A ferromagnet with one antiferromagnetic bond on two tetrahedra that share an edge

For spins ½, Dᵢⱼ = 1/4 − Sᵢ·Sⱼ projects a pair on its singlet. Up to which K is the polarized state, of energy 0, a ground state?
  (a) H = D₁₂ + D₁₃ + 3D₁₄ + D₂₃ + 3D₂₄ + 4D₃₄ + D₃₆ + 3D₄₅ + 3D₄₆ + D₅₆ − K·D₃₅
  (b) H = 4D₁₂ + D₁₃ + D₁₄ + D₂₃ + D₂₄ + D₃₄ + 4D₃₅ + D₃₆ + D₄₅ + 4D₅₆ − K·D₄₆
  (c) H = D₁₂ + 3D₁₃ + 3D₁₄ + 3D₂₄ + D₃₄ + 3D₃₅ + 3D₃₆ + 3D₄₅ + 3D₄₆ + D₅₆ − K·D₂₃
  (d) H = D₁₂ + 3D₁₃ + 3D₁₄ + 3D₂₃ + 3D₂₄ + 3D₃₅ + 3D₃₆ + 3D₄₅ + 3D₄₆ + D₅₆ − K·D₃₄

Bounds are rounded outwards (lower ones down, upper ones up).

(a) By the octopus inequality of Caputo, Liggett and Richthammer, a star of positive couplings obeys Σᵢ JᵢDₖᵢ ≥ Σ JᵢJⱼDᵢⱼ/ΣJ, summed over the pairs of its ends, just as a star of conductances equals a mesh. Remove sites 1, 2, 4 and 6 in turn:
  D₁₂ + D₁₃ + 3D₁₄ ≥ (1/5)D₂₃ + (3/5)D₂₄ + (3/5)D₃₄, making (6/5)D₂₃, (18/5)D₂₄ and (23/5)D₃₄
  (6/5)D₂₃ + (18/5)D₂₄ ≥ (9/10)D₃₄, making (11/2)D₃₄
  (11/2)D₃₄ + 3D₄₅ + 3D₄₆ ≥ (33/23)D₃₅ + (33/23)D₃₆ + (18/23)D₅₆, making (56/23)D₃₆ and (41/23)D₅₆
  (56/23)D₃₆ + (41/23)D₅₆ ≥ (2296/2231)D₃₅, making (239/97)D₃₅
So H ≥ (239/97 − K)D₃₅, whatever the number of flipped spins.

One flipped spin with amplitudes cᵢ has 2⟨ψ|Dᵢⱼ|ψ⟩ = (cᵢ − cⱼ)². Take the network's voltages, in reverse order: c₃ = 97, c₅ = 0,
  c₆ = (56c₃ + 41c₅)/97 = 56
  c₄ = (11c₃ + 6c₅ + 6c₆)/23 = 61
  c₂ = (c₃ + 3c₄)/4 = 70
  c₁ = (c₂ + c₃ + 3c₄)/5 = 70
Then 2⟨ψ|H|ψ⟩ = 27² + 3·9² + 27² + 3·9² + 4·36² + 41² + 3·61² + 3·5² + 56² − 97²K = 23183 − 9409K. The threshold is exactly K = 239/97 ≈ 2.4639.

Subtracting the mean of c leaves this unchanged, and makes the squared norm 26066 − 354²/6 = 5180. At K = 3, then, the ground-state energy is at least 239/97 − 3 = −52/97 ≥ −0.5361 and at most (23183 − 28227)/(2·5180) = −1261/2590 ≤ −0.4868. Numerically (uncertified) it is −0.494.

(b) Remove sites 1, 2, 3 and 5 in turn:
  4D₁₂ + D₁₃ + D₁₄ ≥ (2/3)D₂₃ + (2/3)D₂₄ + (1/6)D₃₄, making (5/3)D₂₃, (5/3)D₂₄ and (7/6)D₃₄
  (5/3)D₂₃ + (5/3)D₂₄ ≥ (5/6)D₃₄, making 2D₃₄
  2D₃₄ + 4D₃₅ + D₃₆ ≥ (8/7)D₄₅ + (2/7)D₄₆ + (4/7)D₅₆, making (15/7)D₄₅ and (32/7)D₅₆
  (15/7)D₄₅ + (32/7)D₅₆ ≥ (480/329)D₄₆, making (82/47)D₄₆
So H ≥ (82/47 − K)D₄₆.

The voltages are c₄ = 94, c₆ = 0,
  c₅ = (15c₄ + 32c₆)/47 = 30
  c₃ = (2c₄ + 4c₅ + c₆)/7 = 44
  c₂ = (c₃ + c₄)/2 = 69
  c₁ = (4c₂ + c₃ + c₄)/6 = 69
Then 2⟨ψ|H|ψ⟩ = 25² + 25² + 25² + 25² + 50² + 4·14² + 44² + 64² + 4·30² − 94²K = 15416 − 8836K. The threshold is exactly K = 82/47 ≈ 1.7447.

The squared norm becomes 21194 − 306²/6 = 5588. At K = 2, then, the ground-state energy is at least 82/47 − 2 = −12/47 ≥ −0.2554 and at most (15416 − 17672)/(2·5588) = −282/1397 ≤ −0.2018. Numerically it is −0.207.

(c) Remove sites 1, 5, 6 and 4 in turn:
  D₁₂ + 3D₁₃ + 3D₁₄ ≥ (3/7)D₂₃ + (3/7)D₂₄ + (9/7)D₃₄, making (24/7)D₂₄ and (16/7)D₃₄
  3D₃₅ + 3D₄₅ + D₅₆ ≥ (9/7)D₃₄ + (3/7)D₃₆ + (3/7)D₄₆, making (25/7)D₃₄, (24/7)D₃₆ and (24/7)D₄₆
  (24/7)D₃₆ + (24/7)D₄₆ ≥ (12/7)D₃₄, making (37/7)D₃₄
  (24/7)D₂₄ + (37/7)D₃₄ ≥ (888/427)D₂₃, making (153/61)D₂₃
So H ≥ (153/61 − K)D₂₃.

The voltages are c₂ = 61, c₃ = 0,
  c₄ = (24c₂ + 37c₃)/61 = 24
  c₆ = (c₃ + c₄)/2 = 12
  c₅ = (3c₃ + 3c₄ + c₆)/7 = 12
  c₁ = (c₂ + 3c₃ + 3c₄)/7 = 19
Then 2⟨ψ|H|ψ⟩ = 42² + 3·19² + 3·5² + 3·37² + 24² + 3·12² + 3·12² + 3·12² + 3·12² − 61²K = 9333 − 3721K. The threshold is exactly K = 153/61 ≈ 2.5082.

The squared norm becomes 4946 − 128²/6 = 6646/3. At K = 3, then, the ground-state energy is at least 153/61 − 3 = −30/61 ≥ −0.4919 and at most (9333 − 11163)/(2·(6646/3)) = −2745/6646 ≤ −0.4130. Numerically it is −0.418.

(d) Remove sites 1, 2, 5 and 6 in turn:
  D₁₂ + 3D₁₃ + 3D₁₄ ≥ (3/7)D₂₃ + (3/7)D₂₄ + (9/7)D₃₄, making (24/7)D₂₃ and (24/7)D₂₄
  (24/7)D₂₃ + (24/7)D₂₄ ≥ (12/7)D₃₄, making 3D₃₄
  3D₃₅ + 3D₄₅ + D₅₆ ≥ (9/7)D₃₄ + (3/7)D₃₆ + (3/7)D₄₆, making (30/7)D₃₄, (24/7)D₃₆ and (24/7)D₄₆
  (24/7)D₃₆ + (24/7)D₄₆ ≥ (12/7)D₃₄, making 6D₃₄
So H ≥ (6 − K)D₃₄.

The voltages are c₃ = 2, c₄ = 0,
  c₆ = (c₃ + c₄)/2 = 1
  c₅ = (3c₃ + 3c₄ + c₆)/7 = 1
  c₂ = (c₃ + c₄)/2 = 1
  c₁ = (c₂ + 3c₃ + 3c₄)/7 = 1
Then 2⟨ψ|H|ψ⟩ = 3·1² + 3·1² + 3·1² + 3·1² + 3·1² + 3·1² + 3·1² + 3·1² − 2²K = 24 − 4K. The threshold is exactly K = 6.

The squared norm becomes 8 − 6²/6 = 2. At K = 7, then, the ground-state energy is at least 6 − 7 = −1 and at most (24 − 28)/(2·2) = −1. Numerically it is −1.000.